Inner projections for two electrons on a sphere

Two electrons on the surface of a sphere in ℝ³ have H = −½(∇₁² + ∇₂²) + V, with V = 1/r along the chord r, for unit radius. For a radius of 1 bohr the energy is E hartree. E is the second level of symmetry ¹Fᵉ, whose states are functions of r times (ζ₁z₂ − ζ₂z₁)(ζ₁² − ζ₂²), with ζ = x + iy.

Bounds are rounded outwards (lower ones down, upper ones up). Gaps come from the printed numbers.

Write the state as f(r) times the free state with orbital momenta 1 and 3. On f, H = 7 + K + V, and means ⟨…⟩ have the weight r⁵(4 − r²)² on [0, 2]. Here Krᵏ = ¼k(k + 10) rᵏ − k(k + 4) rᵏ⁻², so Kr = −5/r + (11/4)r and Kr² = −12 + 6r². Its levels are 0, 6, 14, 24, … ⟨Krᵏ⟩ = 0 and ⟨r⟩ = 320/231 give ⟨r⁻¹⟩ = 16/21, ⟨r²⟩ = 2, ⟨r³⟩ = 1280/429, ⟨r⁴⟩ = 32/7 and ⟨r⁵⟩ = 1024/143.

Schwarz's inequality gives V ≥ |g⟩⟨g|/⟨g²/V⟩ for any g. Choosing g = (K − ε)f makes this weaker repulsion solvable: it lifts as many of K's levels above ε as the quadratic form G = ⟨fg⟩ + ⟨g²/V⟩ has negative directions. Try f = 1 − (1/2)r², with Kf = 6 − 3r² and 1/V = r:
⟨f²⟩ = ⟨1 − r² + (1/4)r⁴⟩ = 1 − 2 + 8/7 = 1/7
⟨rf²⟩ = ⟨r − r³ + (1/4)r⁵⟩ = 320/231 − 1280/429 + 256/143 = 192/1001.
So G = (192/1001)(ε − 6)² − (1/7)(ε − 6), negative from 6.000 to 6.745. Hence E − 7 ≥ 6.744.

At ε = 6.849, one of two levels must be lifted:
f = 1 + 0.38r − 0.757r²
g = −1.9/r + 2.235 − 1.55762r + 0.642693r²
⟨fg⟩ ≈ −0.182871
⟨g²/V⟩ ≈ 0.182849.
G ≈ −0.000022 < 0, so E − 7 ≥ 6.849. Bazley's projection on 2, 3, 4, 8 and 16 of K's eigenfunctions gives 6.782, 6.836, 6.8471, 6.85263 and 6.853010.

Building f from the first n of 1, r, r², …, with Rayleigh–Ritz in the same, encloses E − 7. Gaps are relative to V's shift of this level, about 0.853.
n | lower | upper | gap | time
3 | 6.8495 | 6.8533 | 0.45% | 10 ms
4 | 6.853011 | 6.853032 | 0.0025% | 10 ms
6 | 6.8530304331 | 6.8530304380 | 5.7×10⁻⁷% | 20 ms
So 13.8530304331 ≤ E ≤ 13.8530304380.